A particle on a trigonal bipyramid with one lead

A particle hops with amplitude −1 along the bonds 1–2, 1–3, 1–4, 1–5, 2–3, 2–4, 2–5, 3–4, 3–5, and along semi-infinite chains: one at site 2. The graph's sites have energies ε, and the chains' sites 0. Is the bottom of the spectrum, E₀, a bound state below the band edge −2?
  (a) ε = (0, 0, 0, 0, 0)
  (b) ε = (2, 2, 3, 1, 1)
  (c) ε = (0, 0, 0, 0, 1)
  (d) ε = (0, 2, 0, 0, 1)

Bounds are rounded outwards (lower ones down, upper ones up). Percentages come from the rounded numbers as printed.

(a) No hopping is positive, so for any positive ψ, H minus the ratios Hψ/ψ is a sum of squares. The least ratio is therefore a lower bound, even if ψ is not normalizable. Let ψ change by a factor x with each step out along a chain, where the ratio is then −x − 1/x. With x = 1/3 and ψ = (23, 25, 23, 19, 19), Hψ on the graph is
  −25 − 23 − 19 − 19 = −86, −23 − 23 − 19 − 19 − 25/3 = −277/3, −23 − 25 − 19 − 19 = −86, −23 − 25 − 23 = −71, −23 − 25 − 23 = −71
The least ratio is −86/23 there and −10/3 outside, so E₀ ≥ −86/23 ≥ −3.7392.

For an upper bound, take x = 2/7 and ψ = (5, 5, 5, 4, 4). A chain at site i has the amplitudes ψᵢx, ψᵢx², …, which add ψᵢ²x²/(1 − x²) to the squared norm and −2ψᵢ²x/(1 − x²) to the energy. Over the chains Σψᵢ² = 25, so ⟨H⟩ = [−2(25 + 25 + 20 + 20 + 25 + 20 + 20 + 20 + 20) − 25·(28/45)]/[107 + 25·(4/45)] = −3650/983 ≤ −3.7131. As that is below −2, the particle binds.

Hence −3.7392 ≤ E₀ ≤ −3.7131, a gap of 1.5% of the trial state's binding energy (3.7131 − 2 = 1.7131). Numerically (uncertified) E₀ ≈ −3.7161, so the lower bound has 89% of the slack.

(b) With x = 5/6 and ψ = (25, 30, 21, 25, 25), Hψ is
  50 − 30 − 21 − 25 − 25 = −51, 60 − 25 − 21 − 25 − 25 − 25 = −61, 63 − 25 − 30 − 25 − 25 = −42, 25 − 25 − 30 − 21 = −51, 25 − 25 − 30 − 21 = −51
The least ratio is −51/25 there and −61/30 outside, so E₀ ≥ −2.04.

For an upper bound, take x = 5/6 and ψ = (5, 6, 4, 5, 5). Over the chains Σψᵢ² = 36, so ⟨H⟩ = [−2(30 + 20 + 25 + 25 + 24 + 30 + 30 + 20 + 20) + 50 + 72 + 48 + 25 + 25 − 36·(60/11)]/[127 + 36·(25/11)] = −4668/2297 ≤ −2.0322. As that is below −2, the particle binds.

Hence −2.04 ≤ E₀ ≤ −2.0322, a gap of 24% of the trial state's binding energy (2.0322 − 2 = 0.0322). Numerically E₀ ≈ −2.03293, so the lower bound has 91% of the slack.

(c) With x = 1/3 and ψ = (27, 29, 27, 23, 18), Hψ is
  −29 − 27 − 23 − 18 = −97, −27 − 27 − 23 − 18 − 29/3 = −314/3, −27 − 29 − 23 − 18 = −97, −27 − 29 − 27 = −83, 18 − 27 − 29 − 27 = −65
The least ratio is −65/18 there and −10/3 outside, so E₀ ≥ −65/18 ≥ −3.6112.

For an upper bound, take x = 1/3 and ψ = (6, 6, 6, 5, 4). Over the chains Σψᵢ² = 36, so ⟨H⟩ = [−2(36 + 36 + 30 + 24 + 36 + 30 + 24 + 30 + 24) + 16 − 36·(3/4)]/[149 + 36·(1/8)] = −1102/307 ≤ −3.5895. As that is below −2, the particle binds.

Hence −3.6112 ≤ E₀ ≤ −3.5895, a gap of 1.4% of the trial state's binding energy (3.5895 − 2 = 1.5895). Numerically E₀ ≈ −3.5938, so the lower bound has 80% of the slack.

(d) With x = 2/5 and ψ = (26, 19, 26, 22, 17), Hψ is
  −19 − 26 − 22 − 17 = −84, 38 − 26 − 26 − 22 − 17 − 38/5 = −303/5, −26 − 19 − 22 − 17 = −84, −26 − 19 − 26 = −71, 17 − 26 − 19 − 26 = −54
The least ratio is −42/13 there and −29/10 outside, so E₀ ≥ −42/13 ≥ −3.2308.

For an upper bound, take x = 1/3 and ψ = (8, 6, 8, 7, 5). Over the chains Σψᵢ² = 36, so ⟨H⟩ = [−2(48 + 64 + 56 + 40 + 48 + 42 + 30 + 56 + 40) + 72 + 25 − 36·(3/4)]/[238 + 36·(1/8)] = −1556/485 ≤ −3.2082. As that is below −2, the particle binds.

Hence −3.2308 ≤ E₀ ≤ −3.2082, a gap of 1.9% of the trial state's binding energy (3.2082 − 2 = 1.2082). Numerically E₀ ≈ −3.2107, so the lower bound has 89% of the slack.